Stability against breakup of charges (+2, +1, −1, −2, −1) of masses (∞, 10, 1.5, 1.5, 1)

Five point charges move in continuous three-dimensional space, with H = Σ pᵢ²/2mᵢ + Σᵢ<ⱼ qᵢqⱼ/rᵢⱼ and ħ = 1. Particles 1 to 5 have charges +2, +1, −1, −2, −1 and masses ∞, 10, 1.5, 1.5, 1. E is the bottom of the spectrum. Labels such as 13 name groups of particles. Is there a bound state, and by how much?

All bounds are rounded outwards (lower ones down, upper ones up). Percentages come from the printed numbers and, except the first trial function's, are rounded down.

By the HVZ theorem the continuum starts at the lowest breakup into two fragments. A trial energy proves binding only against lower bounds on those. A fragment with no attraction counts as 0, and a pair with attraction −g/r and ν = 1/mᵢ + 1/mⱼ has −g²/(2ν). Triples are bounded below by a verified local energy (Barta) or by their pairs, and quadruples by a splitting into triples. Upper bounds come from Gaussians or from their own breakups. Rounded outwards:
13: g = 2, ν = 2/3, energy −3
14: g = 4, ν = 2/3, energy −12
15: g = 2, ν = 1, energy −2
23: g = 1, ν = 23/30, energy [−0.6522, −0.6521]
24: g = 2, ν = 23/30, energy [−2.6087, −2.6086]
25: g = 1, ν = 1.1, energy [−0.4546, −0.4545]
123: [−3.0058, −3.0000], not shown to be below its pair 13
124: [−12.0258, −12.0000], not shown to be below its pair 14
125: [−2.0037, −2.0000], not shown to be below its pair 15
134: [−12.0444, −12.0000], not shown to be below its pair 14
135: [−3.7259, −3.7166], at least 23% below its pair 13
145: [−12.0207, −12.0000], not shown to be below its pair 14
234: [−2.6123, −2.6086], not shown to be below its pair 24
235: [−0.6533, −0.6521], not shown to be below its pair 23
245: [−2.6117, −2.6086], not shown to be below its pair 24
1234: [−13.1252, −12.6566]
1235: [−3.8715, −3.7229]
1245: [−12.6854, −12.4545]
1345: [−12.0194, −12.0000]
2345: [−2.6132, −2.6086]

The breakups are:
fragments | their charges | energy
1234 + 5 | 0, −1 | [−13.1252, −12.6566]
235 + 14 | −1, 0 | [−12.6533, −12.6521]
145 + 23 | −1, 0 | [−12.6729, −12.6521]
134 + 25 | −1, 0 | [−12.4990, −12.4545]
1245 + 3 | 0, −1 | [−12.6854, −12.4545]
124 + 35 | +1, −2 | [−12.0258, −12.0000]
1345 + 2 | −2, +1 | [−12.0194, −12.0000]
135 + 24 | 0, −1 | [−6.3346, −6.3252]
245 + 13 | −2, +1 | [−5.6117, −5.6086]
234 + 15 | −2, +1 | [−4.6123, −4.6086]
1235 + 4 | +1, −2 | [−3.8715, −3.7229]
123 + 45 | +2, −3 | [−3.0058, −3.0000]
2345 + 1 | −3, +2 | [−2.6132, −2.6086]
125 + 34 | +2, −3 | [−2.0037, −2.0000]
345 + 12 | −4, +3 | 0
The threshold is in [−13.1252, −12.6566].

A first trial function is exp(−Σ aᵢⱼrᵢⱼ²), with a₁₃ = 0.017, a₁₄ = 10, a₁₅ = 0.0076, a₂₃ = 0.47, a₂₄ = 0.013, a₂₅ = 0.0016 and the rest zero. Its kinetic energy is (3/2)Σaν ≈ (3/2)(0.017 × 2/3 + 10 × 2/3 + 0.0076 × 1 + 0.47 × 23/30 + 0.013 × 23/30 + 0.0016 × 1.1) ≈ 10.59. Each ⟨1/r⟩ is √(8/(πΩ)), where Ω is the pair's resistance in a network of conductances aᵢⱼ: Ω₁₂ = 32.56, Ω₁₃ = 32.38, Ω₁₄ = 0.09993, Ω₁₅ = 109.7, Ω₂₃ = 2.093, Ω₂₄ = 32.58, Ω₂₅ = 130.9, Ω₃₄ = 32.40, Ω₃₅ = 131.1, Ω₄₅ = 109.8. The potential energy is 2 × 0.2797 − 2 × 0.2804 − 4 × 5.048 − 2 × 0.1524 − 1.103 − 2 × 0.2796 − 0.1395 + 2 × 0.2803 + 0.1394 + 2 × 0.1523 ≈ −21.30. The total, about −10.71, is 18% short of −13.1252.

Sums of such Gaussians, with every aᵢⱼ locally optimized as a random search adds terms, under a growing cap on their widths (and, below 50 terms, for 8% weaker repulsions, as a first search without this stayed above the lowest breakup), give in ball arithmetic the upper bounds U. Margins are relative, and rounded down.
Gaussians | U | margin below −13.1252 | below −12.6566 (no proof) | seconds
1 | −10.59 | −19.4% | −16.4% | 0.08
4 | −12.38 | −5.68% | −2.19% | 0.3
12 | −12.48 | −4.92% | −1.40% | 1.1
35 | −12.5410 | −4.46% | −0.914% | 2.9
100 | −12.6642 | −3.52% | 0.0600% | 7.2
300 | −12.6651 | −3.51% | 0.0671% | 30
With one Gaussian, this search didn't improve on the function above.

The best U is 0.0085 below the fragments' own upper bound, but two upper bounds prove nothing. Binding stays unproved until 1234 + 5, 145 + 23 and 1245 + 3 can be shown to lie above −12.6651. A separate splitting of H into triples gives E ≥ −13.460, so the binding energy is at most 0.804.

In the last trial state (⟨1/r⟩ is rounded so as to raise the energy, and ⟨r⟩ is uncertified):
pairs | qᵢqⱼ | ⟨1/r⟩ | ⟨r⟩ | ⟨r⟩ of the pair alone
12 | +2 | 0.95802 | 1.50 | –
13 | −2 | 0.87931 | 1.77 | 0.500
14 | −4 | 5.9562 | 0.253 | 0.250
15 | −2 | 0.0069583 | 183 | 0.750
23 | −1 | 1.3318 | 1.12 | 1.15
24 | −2 | 0.98965 | 1.52 | 0.575
25 | −1 | 0.0069581 | 183 | 1.65
34 | +2 | 0.82430 | 1.79 | –
35 | +1 | 0.0069581 | 183 | –
45 | +2 | 0.0069584 | 183 | –